Replacing the long-range repulsion in an acyclic C₁₂H₁₄ non-Kekulé diradical by a short-range lower bound

The molecule is C₁₂H₁₄, with the SMILES [CH2]C=C(C=C)C(=C)C=CC([CH2])=C. Its 12 carbons, numbered in that order, have one π orbital each, and the 11 bonds are 1–2–3–4–5, 6–7, 8–9–10–11, 3–6, 6–8 and 10–12. The Hamiltonian is H = −t Σ hᵢⱼ + U Σ nᵢ↑nᵢ↓ + Σ Vᵢⱼ(nᵢ − 1)(nⱼ − 1), where hᵢⱼ = Σσ (c†ᵢσ cⱼσ + h.c.) hops along a bond. Here t = 2.4 eV and U = 11.13 eV. The geometry is idealized as flat, with bonds of 1.4 Å and 120° angles; 1–2–3–6, 6–3–4–5, 2–3–6–7, 3–6–8–9, 6–8–9–10 and 8–9–10–12 are trans. The last sum has each pair of atoms once. At r Å apart, Vᵢⱼ is the Mataga–Nishimoto form U/(1 + Ur/14.4) rounded to 0.01 eV, which at the shortest distances gives 5.35 eV at 1.40 Å, 3.87 eV at 2.425 Å and 3.52 eV at 2.80 Å.

E₀ is the lowest energy of this finite Pariser–Parr–Pople model with 12 π electrons. How much of the repulsion can a short-range model keep, while staying below it as an operator?

Bounds are rounded outwards (lower ones down, upper ones up), and the uniform repulsion W is rounded down. Errors come from the printed numbers.

Up to one-body terms the repulsion is ½Σᵢⱼ Vᵢⱼnᵢnⱼ, with Vᵢᵢ = U. Some of its rows are:
atom 1: 11.13, 5.35, 3.87, 3.52, 3.87, 2.88, 2.34, 2.62, 2.09, 1.87, 1.95, 1.58
atom 2: 5.35, 11.13, 5.35, 3.87, 3.52, 3.87, 2.88, 3.52, 2.62, 2.27, 2.34, 1.87
atom 3: 3.87, 5.35, 11.13, 5.35, 3.87, 5.35, 3.87, 3.87, 2.88, 2.34, 2.27, 1.95
atom 4: 3.52, 3.87, 5.35, 11.13, 5.35, 3.87, 3.52, 2.88, 2.34, 1.95, 1.87, 1.68
atom 5: 3.87, 3.52, 3.87, 5.35, 11.13, 2.88, 2.62, 2.34, 1.95, 1.68, 1.65, 1.47
atom 6: 2.88, 3.87, 5.35, 3.87, 2.88, 11.13, 5.35, 5.35, 3.87, 2.88, 2.62, 2.34

Put xᵢ = nᵢ − 1, so that Σxᵢ = 0; all eigenvalues below are on such neutral vectors. If V − W is positive semidefinite on them, dropping ½x·(V − W)x can only lower the energy. This is Onsager's argument, and it leaves the repulsion W and a one-body potential. The simpler model's ground state, tried in the full H, also gives an upper bound. A uniform on-site W can be as large as V's least eigenvalue, 4.554 eV, whose charge pattern is (0.09, −0.29, 0.54, −0.28, 0.09, −0.53, 0.22, 0.34, −0.22, 0.17, −0.08, −0.04). With W = 4.55 eV, the dropped term's mean in H's numerical ground state is spread over V's eigenvectors as follows.

eigenvalue v | ⟨x²⟩ along it | ½(v − 4.55)⟨x²⟩
4.554 | 0.5276 | 0.001
4.812 | 0.4918 | 0.064
5.207 | 0.4510 | 0.148
5.389 | 0.4553 | 0.191
5.971 | 0.3979 | 0.283
7.065 | 0.2345 | 0.295
7.291 | 0.2317 | 0.318
7.630 | 0.1521 | 0.234
9.281 | 0.0962 | 0.228
11.526 | 0.0860 | 0.300
18.023 | 0.0257 | 0.173

A small semidefinite program then chooses, for each of three ranges, a W that is positive semidefinite on neutral vectors and makes that mean nearly least, and V − W ⪰ 0 is checked exactly after rounding. The longest-ranged W is not shown. The table has each entry where some W isn't 0.

atom or pair | V | W on-site | W up to one bond
1 | 11.13 | 5.85 | 7.06
2 | 11.13 | 4.77 | 6.62
3 | 11.13 | 4.18 | 5.84
4 | 11.13 | 4.62 | 6.73
5 | 11.13 | 5.96 | 7.15
6 | 11.13 | 4.07 | 6.15
7 | 11.13 | 5.72 | 7.01
8 | 11.13 | 4.33 | 5.33
9 | 11.13 | 5.19 | 6.19
10 | 11.13 | 3.53 | 6.77
11 | 11.13 | 6.77 | 7.35
12 | 11.13 | 7.32 | 6.40
1–2 | 5.35 | 0 | 1.50
2–3 | 5.35 | 0 | 0.75
3–4 | 5.35 | 0 | 0.76
3–6 | 5.35 | 0 | 0.71
4–5 | 5.35 | 0 | 1.64
6–7 | 5.35 | 0 | 1.08
6–8 | 5.35 | 0 | 0.63
8–9 | 5.35 | 0 | 0.48
9–10 | 5.35 | 0 | 1.06
10–11 | 5.35 | 0 | 1.34
10–12 | 5.35 | 0 | 1.14

Each interacting model's energy is certified by Barta's inequality in Lieb's cone of spin-reflection-positive states, in about 16 s. The best determinant found, which breaks spin symmetry with |n↑ − n↓| up to 0.79, gives −17.572 eV, which is 2.107 eV above the last row's upper bound. Errors are measured from that bound, as shares of this correlation energy.

W | largest eigenvalue of V − W | dropped term's mean in H's state | Σ⟨nᵢ↑nᵢ↓⟩ in the simpler model | E₀ ≥ | E₀ ≤ | lower bound's error
none (Hartree) | 18.02 | 9.400 | degenerate | −32.819 | – | 624%
uniform on-site | 13.47 | 2.235 | 1.87 | −22.218 | −19.315 | 121%
on-site | 12.83 | 1.591 | 1.76 | −21.466 | −19.445 | 85%
up to one bond | 9.48 | 0.702 | 1.66 | −20.429 | −19.625 | 36%
up to two bonds | 5.86 | 0.419 | 1.63 | −20.118 | −19.656 | 21%
all of V | 0.00 | 0.000 | 1.57 | −19.680 | −19.679 | –

Cutting V off in the fluctuations x, while keeping the one-body potential, isn't safe. Taking U alone or U and the bonds' Vᵢⱼ as W leaves least eigenvalues of −6.58 and −7.78 eV in V − W, and gives energies of about −13.469 and −19.632 eV, both above E₀.